Rydberg blockade on a 30-site patch of the kagome lattice, at detuning Δ = 1

30 atoms sit on a triangular grid of spacing 1 (dots are empty):
 .   1   2   .   .   3   4   .
   .   5   .   6   .   7   .
 8   9  10  11  12  13  14  15
  16   .  17   .  18   .  19
 .   .  20  21  22  23   .   .
   .   .   .  24   .   .   .
 .   .  25  26  27  28   .   .
   .   .  29   .  30   .   .
A radius of 1.3 blockades 45 pairs. No such pair may be doubly excited. In units of half the Rabi frequency, H = −Σ σˣᵢ − Δk on the allowed configurations, where k counts excited atoms and Δ = 1. Bound the lowest energy E₀.

Bounds, including those on Hψ/ψ, ⟨k⟩ and the cliques' levels, are rounded outwards (lower ones down, upper ones up). Widths come from the printed bounds.

Keeping the blockade only inside the cliques {1,2,5}, {3,4,7}, {6}, {8,9,16}, {10,11,17}, {12,13,18}, {14,15,19}, {20}, {21,22,24}, {23}, {25,26,29}, {27,28,30} enlarges the space, which can only lower the energy. Each clique is then a superatom whose drive grows as √size, with lowest level −(1 + √(1 + 4×3))/2 > −2.303 and −(1 + √(1 + 4×1))/2 > −1.619, so E₀ ≥ −9×2.303 − 3×1.619 = −25.584.

Off-diagonal elements are ≤ 0, so E₀ ≥ min Hψ/ψ for any ψ > 0 (Barta). The N(k) configurations with k excitations leave at most F(k) atoms free to be excited. Take ψ = 0.86ᵏ. Then Hψ/ψ (last column) is lowest for an excited set that leaves the most free:
k | N | such a set | its free atoms | F | −k/0.86 − k − 0.86F ≥
0 | 1 | {} | {1…30} | 30 | −25.8
1 | 30 | {1} | {3,4,6…30} | 27 | −25.39
2 | 390 | {1,3} | {6,8…30} | 24 | −24.97
3 | 2890 | {1,3,6} | {8,9,10,13…30} | 21 | −24.55
4 | 13,506 | {1,6,8,10} | {3,4,7,13,14,15,18…30} | 19 | −25
5 | 41,562 | {1,6,8,10,20} | {3,4,7,13,14,15,18,19,22…30} | 17 | −25.44
6 | 85,255 | {1,3,6,8,10,20} | {13,14,15,18,19,22…30} | 14 | −25.02
7 | 115,200 | {1,3,6,8,10,13,15} | {20…30} | 11 | −24.6
8 | 98,700 | {1,3,6,8,10,13,15,20} | {22…30} | 9 | −25.05
9 | 49,760 | {1,3,6,8,10,13,15,20,23} | {24…30} | 7 | −25.49
10 | 13,008 | {1,3,6,8,10,13,15,20,23,24} | {25,28,29,30} | 4 | −25.07
11 | 1536 | {1,3,6,8,10,13,15,20,23,24,25} | {28,30} | 2 | −25.52
12 | 64 | {1,3,6,8,10,13,15,20,23,24,25,28} | {} | 0 | −25.96
So this ψ gives E₀ ≥ −25.96. From above, ψ = 0.85ᵏ weights the rows by N×0.7225ᵏ ≈ 1, 21.7, 204, 1090, 3680, 8182, 12,127, 11,839, 7329, 2669, 504, 43.0, 1.29. The unrounded weights give ⟨k⟩ ≥ 6.356, so E₀ ≤ −(1 + 2/0.85)⟨k⟩ ≤ −21.31.

Now let ψ be any function of k. Barta gives E₀ ≥ −25.07 if every ratio r(k) = ψ(k+1)/ψ(k) has F(k)r(k) ≤ 25.07 − k − k/r(k−1). Rounding each down:
  r(0) = 25.07/30 → 0.835
  r(1) = (25.07 − 1 − 1/0.835)/27 → 0.847
  r(2) = (25.07 − 2 − 2/0.847)/24 → 0.862
  r(3) = (25.07 − 3 − 3/0.862)/21 → 0.885
  r(4) = (25.07 − 4 − 4/0.885)/19 → 0.871
  r(5) = (25.07 − 5 − 5/0.871)/17 → 0.842
  r(6) = (25.07 − 6 − 6/0.842)/14 → 0.853
  r(7) = (25.07 − 7 − 7/0.853)/11 → 0.896
  r(8) = (25.07 − 8 − 8/0.896)/9 → 0.904
  r(9) = (25.07 − 9 − 9/0.904)/7 → 0.873
  r(10) = (25.07 − 10 − 10/0.873)/4 → 0.903
  r(11) = (25.07 − 11 − 11/0.903)/2 → 0.944
and finally 25.07 − 12 − 12/0.944 ≈ 0.36 ≥ 0. This is a tridiagonal eigenproblem with squared off-diagonals (k+1)F(k) = 30, 54, 72, 84, 95, 102, 98, 88, 81, 70, 44, 24. Rayleigh's upper bound replaces F(k) by its mean (k+1)N(k+1)/N(k), giving 30, 52.0, 66.7, 74.8, 76.9, 73.8, 66.2, 54.8, 40.8, 26.1, 14.3, 6.00.

Or each excited atom brings its own factor:
atoms | neighbours | factor | true occupation ≈
1, 2, 3, 4, 8, 15, 16, 19, 25, 28, 29, 30 | 1: {2,5} | 0.9 | 0.31
6, 20, 23 | 6: {11,12} | 1.15 | 0.59
5, 7, 9, 14, 26, 27 | 5: {1,2,9,10} | 0.52 | 0.03
10, 13, 24 | 10: {5,9,11,17} | 1.15 | 0.52
11, 12, 17, 18, 21, 22 | 11: {6,10,12,17} | 0.52 | 0.04
Of the 421,902 configurations, none is worse than the first of these three:
  none excited, all free: −12×0.9 − 12×0.52 − 6×1.15 ≥ −23.940
  {1,3,6,8,10,13,15,20,23,24,25,28} excited, none free: −12 − 6/0.9 − 6/1.15 ≥ −23.885
  {1,3,6,8,10,13,15,20,22,25,27} excited, none free: −11 − 5/0.9 − 4/1.15 − 2/0.52 ≥ −23.880
So E₀ ≥ −23.940, against −25.96 with one factor.

Barta's and Rayleigh's bounds, each optimized separately, with parameters counted after symmetry and widths relative to the 10.3249 that driving provably gains below −12:
  ψ(k), from the two tridiagonal eigenvalues (12 parameters): [−25.0633, −21.3394], 36%
  a factor per excited atom (5 parameters, 1 s): [−23.9011, −22.2877], 16%
  × a function of k (16 parameters, 3 s): [−23.4151, −22.2922], 11%
  × a factor per free atom (19 parameters, 4 s): [−22.5080, −22.3228], 1.8%
  × pair factors at distance 2 in the blockade graph (23 parameters, 3 s): [−22.4427, −22.3233], 1.2%
  eigenvector (all 421,902 configurations, 3 s): [−22.3250, −22.3249]

Elsewhere ψ(k) gives [−6.47, −6.23] at Δ = −4, [−18.35, −15.92] at Δ = 0, [−33.51, −28.66] at Δ = 2 and [−241.20, −240.30] at Δ = 20. For large Δ the ends approach −12Δ − 24/Δ and −12Δ − 6.00/Δ.